Two-mode Dicke model of 4 + 1 qubits with a direct dipole coupling

Qubits with Pauli matrices X, Y, Z form groups of N = 4 and 1, and Σₛ sums over group s. They couple to two untruncated modes through q = a + a†, q′ = b + b† and yₛ = ΣₛXᵢ/√Nₛ. In units of a's quantum,
H = a†a + b†b + 0.5Σ₁Zᵢ + 0.75Σ₂Zᵢ + 0.25qy₁ + 0.3qy₂ − 0.3q′y₁ + 0.5q′y₂ − 0.1y₁².
Enclose the ground energy E over all spin sectors, and ⟨q²⟩.

Bounds are rounded outwards (lower ones down, upper ones up), and product states' energies are rounded up. Gaps come from the printed numbers.

With |A|² = A†A, a†a = |a − a†|²/4 + q²/4 − 1/2, so the commuting coordinates x = (q, q′, y₁, y₂) have the potential xᵀKx/4, with K = [1, 0, 0.5, 0.6; 0, 1, −0.6, 1; 0.5, −0.6, −0.4, 0; 0.6, 1, 0, 0]. The qubits' splittings are Δ = 1, 1.5. If each group were an oscillator (Holstein–Primakoff), the squared frequencies would be the eigenvalues of diag(1, 1, 1, 1.5)(K + diag(0, 0, 1, 1.5)), so z⁴ − 4.85z³ + 5.4z² − 0.3035z − 0.1371 = 0 and z ≈ −0.128, 0.214, 1.57, 3.19. A negative root means that ⟨X⟩ = 0 is unstable at large N, so there is no estimate. A product state with ⟨X⟩ = 0.429, −0.564, and each mode in its best Gaussian state, gives E ≤ −2.874. Ritz's method on 4960 permutation-symmetric states about ⟨X⟩ = 0 gives E ≤ −3.143, a gain of C ≈ 0.269.

From below, subtract |A|²/4 for one operator A on each mode and each qubit, as if the ground state were a Gaussian in x.
For a: A = (a − a†) + 0.934q − 0.013q′ + 0.297y₁ + 0.273y₂. Its commutator leaves (0.934 − 1)/2 = −0.033.
For b: A = (b − b†) − 0.013q + 0.815q′ − 0.417y₁ + 0.5y₂. Its commutator leaves (0.815 − 1)/2 = −0.0925.
For a qubit of group 1: A = −icY + 1.14(X − y₁/√4) + (0.254q − 0.357q′ + 0.795y₁ + 0.057y₂)/√4. Its own X has the weight 1.14 + (0.795 − 1.14)/4 = 1.05375, so c = 1/1.05375 ≈ 0.94899 makes the commutator supply 0.5Z. In the sum over the group, Σ(X − y/√N)² = N − y² and its cross terms cancel, so the group costs 4(c² + 1.14²)/4 ≤ 2.201.
For the single qubit: A = −icY + 0.249q + 0.456q′ + 0.061y₁ + 1.351y₂, with c = 1.5/1.351. Adding 1.468²(y₂² − 1)/4 = 0 makes its cost (c² + 1.468²)/4 ≤ 0.847.
Let W's rows be the linear forms in x that end each A. What is left of K is
K + diag(0, 0, 1.14², 1.468²) − WᵀW = [0.000958, −0.000129, 0.000062, 0.000641; −0.000129, 0.000221, −0.000285, 0.000342; 0.000062, −0.000285, 0.001756, −0.000307; 0.000641, 0.000342, −0.000307, 0.002045].
That is positive semidefinite, with the nonzero pivots 9.6e-4, 2.0e-4, 0.0014, 6.8e-4, so E ≥ −0.033 − 0.0925 − 2.201 − 0.847 = −3.1735.

With more digits, and with parts of W left out:
restriction | lower bound | gap/C | time
no x in the modes' A (adiabatic) | −3.881 | 2.7 | 20 ms
W diagonal | −4.166 | 3.8 | 20 ms
no q or q′ in the qubits' A | −3.424 | 1.0 | 20 ms
no y in the modes' A | −3.379 | 0.88 | 20 ms
no restriction | −3.172 | 0.11 | 20 ms

Re-optimized squares give H + 0.05q² ≥ −3.113 and H − 0.05q² ≥ −3.241. Subtracting E ≤ −3.143 and dividing shows 0.6 ≤ ⟨q²⟩ ≤ 1.96 in the ground state, where a's vacuum has 1.

With one thing changed, and C taken afresh in each row:
change | product state's ⟨X⟩ | its energy | oscillator estimate | E | gap/C
mode–qubit couplings × 0.25 | 0, 0 | −2.85000 | −2.87847 | [−2.87313, −2.87301] | 0.0052
× 0.5 | 0, 0 | −2.85000 | −2.93046 | [−2.91997, −2.91896] | 0.015
× 0.75 | 0, 0 | −2.8500 | −3.0439 | [−3.0087, −3.0029] | 0.038
× 1.5 | 0.871, −0.938 | −3.835 | unstable | [−4.102, −3.914] | 2.4
× 2 | 0.955, −0.981 | −5.770 | unstable | [−5.969, −5.792] | 8.0
each N × 4 | 0.508, −0.597 | −11.262 | unstable | [−11.605, −11.528] | 0.29
each N × 20 | 0.527, −0.605 | −56.022 | unstable | [−56.373, −56.205] | 0.92